Free energy of the repulsive lattice gas on the bilayer square lattice

The infinite bilayer square lattice has sites A and B in each cell (x,y). The bonds are A–A(1,0), A–A(0,1), A–B, B–B(1,0), B–B(0,1) and their translates, where a bare letter means cell 0. Each site holds n = 0 or 1 particles. The Boltzmann weight has a factor (1/6)^(nᵢnⱼ) for each bond and 10^nᵢ for each site. Z sums these weights on a box of N sites with free boundaries. Bound p = lim (ln Z)/N, which is −βf per site.

Bounds are rounded outwards (lower ones down, upper ones up), and the gaps between them come from the printed numbers.

Label sublattices by x + y mod 2, and give the states 0, 1 independent probabilities (256/257, 1/257) on A₀ and B₁; (1/11, 10/11) on A₁ and B₀. By Gibbs–Bogoliubov, p is at least any state's entropy plus its mean log weight, here 0.16506 + 0.00884 ln(1/6) + 0.45649 ln 10, so p ≥ 1.2003.

Order the sites by y, then x, then letter, and write the weight as a product of one factor W per site, which depends on that site and on a few earlier ones, its shield. Summing over the last site turns its W into a number R(shield), and so on backwards, so each site multiplies Z by between min R and max R. Moving a positive factor from some sites in one W to their translates in another leaves p unchanged, and can make R more even. Each site is numbered 0, and its shield 1, 2, … is the first k of its list, but always includes those before the semicolon, with which it interacts.
A: A(−1,0), A(0,−1); B(−1,0), A(1,−1), B(0,−1), B(1,−1), A(2,−1), B(2,−1), A(3,−1), A(−2,0), B(3,−1)
B: A, B(−1,0), B(0,−1); B(1,−1), B(2,−1), A(1,−1), A(−1,0), A(2,−1), B(3,−1), B(−2,0), A(3,−1)

With nothing moved, only the sites that interact with site 0 matter.
A: W = (1/6)^(n₀n₁ + n₀n₂) · 10^n₀, so R(00) = 1 + 10 = 11, R(01) = R(10) = 1 + 5/3 = 8/3, R(11) = 1 + 5/18 = 23/18.
B: W = (1/6)^(n₀n₁ + n₀n₂ + n₀n₃) · 10^n₀, so R(000) = 1 + 10 = 11, R(001) = R(010) = R(100) = 1 + 5/3 = 8/3, R(011) = R(101) = R(110) = 1 + 5/18 = 23/18, R(111) = 1 + 5/108 = 113/108.
Hence 23/18 × 113/108 ≤ e^(2p) ≤ 11 × 11, and 0.145 ≤ p ≤ 2.398.

At k = 2, move factors from 1 of A to 0 of A; 2 of A to 0 of A; 1 of B to 0 of A; 2 of B to 0 of B and 3 of B to 0 of B.
A: W = (1/6)^(n₀n₁ + n₀n₂) · 10^n₀ · (3/5)^(3n₀ − n₁ − n₂), so R(00) = 1 + 54/25 = 79/25, R(01) = R(10) = 5/3 + 3/5 = 34/15, R(11) = 25/9 + 1/6 = 53/18.
B: W = (1/6)^(n₀n₁ + n₀n₂ + n₀n₃) · 10^n₀ · (5/3)^(−2n₀ + n₁ + n₂ + n₃), so R(000) = 1 + 18/5 = 23/5, R(001) = R(010) = R(100) = 5/3 + 1 = 8/3, R(011) = R(101) = R(110) = 25/9 + 5/18 = 55/18, R(111) = 125/27 + 25/324 = 1525/324.
Hence 34/15 × 8/3 ≤ e^(2p) ≤ 79/25 × 1525/324, and 0.899 ≤ p ≤ 1.350.

Next, arbitrary moved factors are optimized for each side separately, the lower one by a local search. The upper bound is then the Markov entropy decomposition, which replaces the entropy per site by that of a site given its shield. Gaps are relative to Δ = p − 0.7246, the gain over uniformly random states, which is 0.480 at the midpoint of the best bounds.
k | shield states | p ≥ | p ≤ | gap/Δ | time
2 | 12 | 0.956 | 1.327 | 77% | 0.09 s
3 | 16 | 0.976 | 1.271 | 61% | 0.08 s
4 | 32 | 1.007 | 1.244 | 49% | 0.09 s
5 | 64 | 1.059 | 1.226 | 35% | 0.1 s
7 | 256 | 1.100 | 1.217 | 24% | 0.3 s
9 | 1,024 | 1.100 | 1.210 | 23% | 0.9 s
11 | 4,096 | 1.100 | 1.208 | 23% | 16 s

No lower bound in the table beats the product state's, so the result is 1.2003 ≤ p ≤ 1.208. The Bethe approximation, 1.2035, is not excluded by the bounds. At k = 7, the upper bound is 2.398 with nothing moved, 1.327 with one-site factors, 1.228 with pairs and 1.217 with triples, as with all factors.

The local distribution that attains the k = 11 upper bound has, uncertified, ⟨nᵢnⱼ⟩ = 0.010 and ⟨nᵢ⟩ = 0.447, against 0.004 and 0.456 in the product state. With the weight 10^(nᵢ) changed to w^(nᵢ), w = 8 gives p ≤ 1.1090 and w = 25/2 gives p ≤ 1.3084. As p is convex in ln w, with slope ⟨nᵢ⟩, chords to p ≥ 1.2003 prove 0.409 ≤ ⟨nᵢ⟩ ≤ 0.485, averaged over sites.